Nine quantum particles joined as a tree with six leaves: bounds from springs

Nine distinguishable particles of mass 1 move in the three-dimensional continuum at zero total momentum. They are bonded along 12, 13, 14, 15, 26, 28, 29, 67, and H = Σpᵢ²/2mᵢ + Σ_bonds v(r), with ħ = 1. Bound the ground-state energy E for v = −1/√r and v = r⁴.

Bounds are rounded outwards (lower ones down, upper ones up), and the constants in their formulas in the safe direction. Percentages come from the printed numbers.

If the kinetic energy is at least Σap², with each p conjugate to its bond, then E is at least the sum of the lowest levels e(a) of ap² + v. The naive split divides each particle's 1/2m equally among its bonds. Any springs kr²/2 on the bonds give a split that wastes nothing: if their ground state has ⟨r²⟩ = (3/2)D on a bond, then a = kD²/2 and p = Σₗ⟨rₗ·r⟩pₗ/⟨r²⟩ (optimized Hall–Post). In the tables D, a and e are rounded down in turn, and sums count each bond of a row. For k = 1 the normal modes' z = ω² solve (z − 1)³(z⁵ − 13z⁴ + 57z³ − 97z² + 55z − 9) = 0, and are 0.282, 0.578, 1, 1, 1, 2.37, 4.09, 5.68, so Σω = ΣD ≈ 10.24.
bonds | naive a | D | a
12 | 1/8 + 1/8 = 1/4 | 1.14267 | 0.65284
13, 14, 15 | 1/8 + 1/2 = 5/8 | 1.30338 | 0.84939
26 | 1/8 + 1/4 = 3/8 | 1.22773 | 0.75366
28, 29 | 1/8 + 1/2 = 5/8 | 1.30172 | 0.84723
67 | 1/4 + 1/2 = 3/4 | 1.35321 | 0.91558

For v = −1/√r, scaling gives e(a) ≥ −0.438042/a^(1/3). The best springs obey k ∝ 1/D^(5/4), solved by iteration (0.08 s) and rounded.
bond | naive e | e at k = 1 | tuned k | D | a | e
12 | −0.6954 | −0.50495 | 1 | 1.1770 | 0.6926 | −0.49510
13 (×3) | −0.5124 | −0.46254 | 0.72 | 1.5279 | 0.8404 | −0.46419
26 | −0.6075 | −0.48135 | 0.85 | 1.3428 | 0.7663 | −0.47869
28 (×2) | −0.5124 | −0.46293 | 0.73 | 1.5137 | 0.8363 | −0.46494
67 | −0.4822 | −0.45112 | 0.64 | 1.6779 | 0.9009 | −0.45355
Summing over bonds gives E ≥ −4.3471 (naive), −3.75090 (k = 1) and −3.74979 (tuned k). Parabolas α + 0.0237 kr²/2 that touch v lie above it, so envelope theory gives Σα + (3/2)Σω ≤ −5.1422 + 13.3541 × √0.0237, and E ≤ −3.0863. A Gaussian with variances sD has ⟨H⟩ ≤ 3.3386/s − 6.2516/s^(1/4), so E ≤ −3.6406 at s = 2.75. Write it as exp(−ρ²/4s). Any function of this hyperradius ρ sees at most −0.55644∇² − 13.654/√ρ in 24 dimensions, the operator that reproduces those terms, so E ≤ −3.6555. On a tree, a product of two-body ground states has no cross terms, so E ≤ 8 e(1) ≤ −3.5043, as e(1) ≤ −0.438041.
Thus −3.74979 ≤ E ≤ −3.6555. Relative to the best upper bound, the three splits fall short by 19%, 2.6% and 2.6%, and the envelope misses by 16%. Tuning the springs closes 1% of the gap left at k = 1.

For v = r⁴, scaling gives e(a) ≥ 3.79967 a^(2/3). The best springs obey k ∝ D, solved by iteration (0.07 s) and rounded.
bond | naive e | e at k = 1 | tuned k | D | a | e
12 | 1.507 | 2.8594 | 0.89 | 1.20065 | 0.64149 | 2.8262
13 (×3) | 2.777 | 3.4078 | 0.98 | 1.31848 | 0.85181 | 3.4143
26 | 1.975 | 3.1467 | 0.93 | 1.27014 | 0.75016 | 3.1370
28 (×2) | 2.777 | 3.4020 | 0.97 | 1.32393 | 0.85010 | 3.4097
67 | 3.136 | 3.5826 | 1 | 1.35581 | 0.91911 | 3.5918
Summing over bonds gives E ≥ 20.503 (naive), 26.6161 (k = 1) and 26.6173 (tuned k). Parabolas α + 4.04 kr²/2 that touch v lie below it, so envelope theory gives Σα + (3/2)Σω ≥ −7.570 + 15.075 × √4.04, and E ≥ 22.730. A Gaussian with variances sD has ⟨H⟩ ≤ 3.7690/s + 204.21 s², so E ≤ 26.954 at s = 0.21. Functions of its hyperradius see at most −0.62817∇² + 0.32726 ρ⁴ in 24 dimensions, so E ≤ 26.885. On a tree, a product of two-body ground states has no cross terms, so E ≤ 8 e(1) ≤ 30.398, as e(1) ≤ 3.79968.
Thus 26.6173 ≤ E ≤ 26.885. Relative to the best upper bound, the three splits fall short by 24%, 1.0% and 1.0%, and the envelope misses by 15%. Tuning the springs closes under 1% of the gap left at k = 1.